Local energies of the spin-(1, ½) Ising comb with single-ion anisotropy and a field along x

Each cell n ∈ ℤ has spins aₙ and bₙ of lengths 1 and ½ (ħ = 1), and

H = Σₙ [−aᶻₙaᶻₙ₊₁ − 0.25 aᶻₙbᶻₙ + (aᶻₙ)² − 0.75 (aˣₙ + bˣₙ)].

Bound the ground-state energy per cell, e, by Barta's inequality with Jastrow functions.

Bounds are rounded outwards (lower ones down, upper ones and ⟨H⟩ up). Gaps come from the printed bounds.

No off-diagonal element in the z basis is positive. The ground state is then nonnegative, so for any ψ > 0, e is an average of the local energy Hψ/ψ per cell over configurations, and at least its minimum. For spins of length s and z component m, put ψ = φ Π √binomial(2s, s + m). A step from m to m ± 1 then contributes s ∓ m in place of a square root. A pattern lists the sites in the order a₁, b₁, a₂, … and repeats. In patterns, +, 0 and − are m = 1, 0 and −1.

For φ = 1 the local energy is −1.25 on +↑, −1 on +↓, −1.125 on 0↑ and −0.6875 on +↑0↑, and a search of all patterns finds nothing lower than −1.25.

For φ = Πₙ u^(2 (aᶻₙbᶻₙ + bᶻₙaᶻₙ₊₁)), lowering aᶻₙ multiplies φ by u^(−2bᶻₙ₋₁ − 2bᶻₙ); lowering bᶻₙ, by u^(−2aᶻₙ − 2aᶻₙ₊₁) (with the values before the move).

pattern | local energy | at u = 25/24
+↑ | −0.125 − 0.375u⁻⁴ − 0.75u⁻² | −1.134705
+↓ | 0.125 − 0.75u² − 0.375u⁴ | −1.1303
0↑ | −0.375 − 0.375(u⁻² + u²) | −1.1275
+↑+↓ | −0.75 − 0.1875(u⁻⁴ + u⁴) | −1.1300

Each piece of the local energy depends on at most three consecutive spins, so a configuration is a path through overlapping words, and the lowest is a cycle. The table shows a few, including the lowest from a search of them all, the pattern +↑, so e ≥ −1.1348.

For φ = Πₙ u^((aᶻₙ)²) v^(2 aᶻₙbᶻₙ) w^(aᶻₙaᶻₙ₊₁) t^(2 bᶻₙaᶻₙ₊₁), lowering aᶻₙ multiplies φ by u^(−2aᶻₙ + 1) v^(−2bᶻₙ) w^(−aᶻₙ₋₁ − aᶻₙ₊₁) t^(−2bᶻₙ₋₁); lowering bᶻₙ, by v^(−2aᶻₙ) t^(−2aᶻₙ₊₁).

pattern | local energy | at u = 17/25, v = 15/14, w = 3/2, t = 25/24
+↑ | −0.125 − 0.75u⁻¹v⁻¹w⁻²t⁻¹ − 0.375v⁻²t⁻² | −0.8653
+↓ | 0.125 − 0.75u⁻¹vw⁻²t − 0.375v²t² | −0.8892
0↑ | −0.375 − 0.375(uv⁻¹t⁻¹ + uvt) | −0.8881
+↑+↓ | −0.375(u⁻¹v⁻¹w⁻²t + u⁻¹vw⁻²t⁻¹) − 0.1875(v⁻²t⁻² + v²t²) | −0.8745
+↑−↑ | 2 − 0.375(u⁻¹v⁻¹w²t⁻¹ + u⁻¹vw²t) − 0.1875(v⁻²t² + v²t⁻²) | −0.8722
+↑−↓ | 1.875 − 0.75u⁻¹v⁻¹w²t − 0.375v⁻²t² | −0.89214

With words of five spins, the search finds no cycle below the pattern +↑−↓, so e ≥ −0.8922.

A matrix-product state of bond dimension 16 gives e ≤ −0.8039. Each row below optimizes one factor for every product of z components of its type and of even degree. Distances count places in the order above. The factors printed above were simplified, so a row of the same type can do better. A gap is the distance to −0.8039 as a fraction of that bound's depth below the infinite-temperature energy of 2/3.

products | factors | e ≥ | gap | some lowest patterns | ⟨H⟩ in ψ | time
one site | 1 | −1.191 | 26% | +↑, 0↑ | −0.580 | 0.01 s
pairs, distance ≤ 1 | 3 | −1.131 | 22% | +↑, +↓, 0↑ | −0.625 | 0.01 s
pairs, distance ≤ 2 | 5 | −0.882 | 5.3% | +↑, 0↑, +↑+↓ | −0.7964 | 0.03 s
pairs, distance ≤ 3 | 7 | −0.882 | 5.3% | +↑, 0↑, +↑+↓ | −0.7957 | 0.01 s
pairs, distance ≤ 4 | 9 | −0.854 | 3.4% | +↓, 0↑, +↑+↓ | −0.8001 | 0.1 s
pairs, distance ≤ 5 | 11 | −0.854 | 3.4% | +↓, 0↑, +↑+↓ | not computed | 0.5 s
degree ≤ 4, distance ≤ 2 | 9 | −0.845 | 2.8% | +↑, 0↑, +↑+↓ | −0.7993 | 0.04 s
degree ≤ 4, distance ≤ 3 | 19 | −0.845 | 2.8% | +↑, +↓, 0↑ | −0.7990 | 0.1 s

So local energies and that state give −0.845 ≤ e ≤ −0.8039. The lower bound comes from the optimized factors of the row “degree ≤ 4, distance ≤ 3”, by a separate certificate that is not printed. For comparison, locally translation-invariant density matrices on five spins give e ≥ −0.8137 (0.2 s), a gap of 0.0098, which is 4.2 times narrower than the 0.0411 of local energies. Altogether, with those density matrices, −0.8137 ≤ e ≤ −0.8039.